A particle in a heptomino

· A · ·
B C D E
F · G ·

A to G are unit squares. Bound the lowest eigenvalue λ of the continuum −∇² in the lettered region, with ψ = 0 on its walls. How is the kinetic energy shared between the directions?

Bounds, including the ranges in percent, are rounded outwards (lower ones down, upper ones up). Gaps and those ranges come from the printed bounds.

Enlarging the region lowers λ, so the enclosing 4×3 box gives λ ≥ π²(1/16 + 1/9) ≥ 1.713. Rounding it into a disc of the same area 7 also lowers it (Faber–Krahn), so λ ≥ 2.4048²π/7 ≥ 2.595. Along a wall-to-wall chord of length ℓ, the kinetic energy is at least π²/ℓ² per unit probability. Summed over the axis-parallel chords through a point, 1/ℓ² is 1/16 + 1/4 = 5/16 in B, C and D; 1/16 + 1 = 17/16 in E; 1/4 + 1 = 5/4 in A, F and G. So λ ≥ 5π²/16 ≥ 3.084.

The inscribed 4×1 rectangle BCDE gives λ ≤ 17π²/16 ≤ 10.49. A better trial state mixes the normalized ground states of four rectangles, each extended by zero: u₁ on BCDE (4×1, level 10.49), u₂ on AC (1×2, level 12.34), u₃ on BF (1×2, level 12.34) and u₄ on DG (1×2, level 12.34). Where they overlap, (∫uᵢuⱼ, ∫∇uᵢ·∇uⱼ) is (0.347, 1.08) for u₁u₂ and u₁u₄; (0.144, 0.445) for u₁u₃. These are rounded to the safe side, and ψ = 10u₁ + 5u₂ + 2u₃ + 5u₄ has ∫ψ² ≥ 229.16 and ∫|∇ψ|² ≤ 1949.16, so λ ≤ 8.506.

Hersch's method gives each shared edge its own number p, and adds p∫ψ² over that edge to the energy on one side and −p∫ψ² on the other, which changes nothing in total. Each square then separates into intervals with these Robin coefficients at their ends (∞ at walls), and λ is at least the lowest square's level. The table gives each interval's two coefficients and its ground state, with rounded constants and coordinates measured within the square, and adds up the exact levels, each rounded down.

square | x ends: ground state | y ends: ground state | level ≥
A | (∞, ∞): sin(πx) | (−2, ∞): sinh(1.92(1−y)) | 9.86 − 3.67 = 6.19
B | (∞, −0.7): sin(0.921x) | (2, ∞): sin(2.29(1−y)) | 0.84 + 5.23 = 6.07
C | (0.7, 0.2): cos(0.889x − 0.67) | (∞, 2): sin(2.29y) | 0.78 + 5.23 = 6.01
D | (−0.2, 2): sin(0.925(1−x) + 0.43) | (2, ∞): sin(2.29(1−y)) | 0.85 + 5.23 = 6.08
E | (−2, ∞): sinh(1.92(1−x)) | (∞, ∞): sin(πy) | −3.67 + 9.86 = 6.19
F | (∞, ∞): sin(πx) | (∞, −2): sinh(1.92y) | 9.86 − 3.67 = 6.19
G | (∞, ∞): sin(πx) | (∞, −2): sinh(1.92y) | 9.86 − 3.67 = 6.19

Hence λ ≥ 6.01, set by C. Subdividing tightens this. Each row below uses the optimal p on its grid for the lower bound, and Rayleigh–Ritz with piecewise biquadratic functions for the upper one. Graded parts grow as 1:3:5:… from both ends.

parts per side | numbers p | functions | lower | upper | gap/upper | time
1 | 6 | 13 | 6.08 | 7.44 | 18% | 7 ms
2 equal | 40 | 81 | 6.45 | 7.33 | 12% | 10 ms
4 equal | 192 | 385 | 6.83 | 7.25 | 5.8% | 20 ms
8 equal | 832 | 1665 | 7.03 | 7.22 | 2.6% | 60 ms
8 graded | 832 | 1665 | 7.110 | 7.201 | 1.3% | 60 ms
16 graded | 3456 | 6913 | 7.171 | 7.198 | 0.38% | 0.3 s

The certificate's 6.01 closes 71% of the gap between the chords' 3.084 and the upper bound 7.198.

Let T be the ground state's kinetic energy along the x axis. Multiplying that term by t is the same as dividing lengths along the axis by √t, and the new level is at most 7.198 + (t − 1)T.

t | lower | upper | hence
0.25 | 4.256 | 4.276 | T ≤ 3.93
0.64 | 6.084 | 6.123 | T ≤ 3.10
0.81 | 6.644 | 6.686 | T ≤ 2.92
1.21 | 7.616 | 7.662 | T ≥ 1.99
1.44 | 8.036 | 8.083 | T ≥ 1.90
4 | 10.777 | 10.818 | T ≥ 1.19

With 7.171 ≤ λ ≤ 7.198, T is 27% to 41% of λ along x (the best trial state has 33.8%).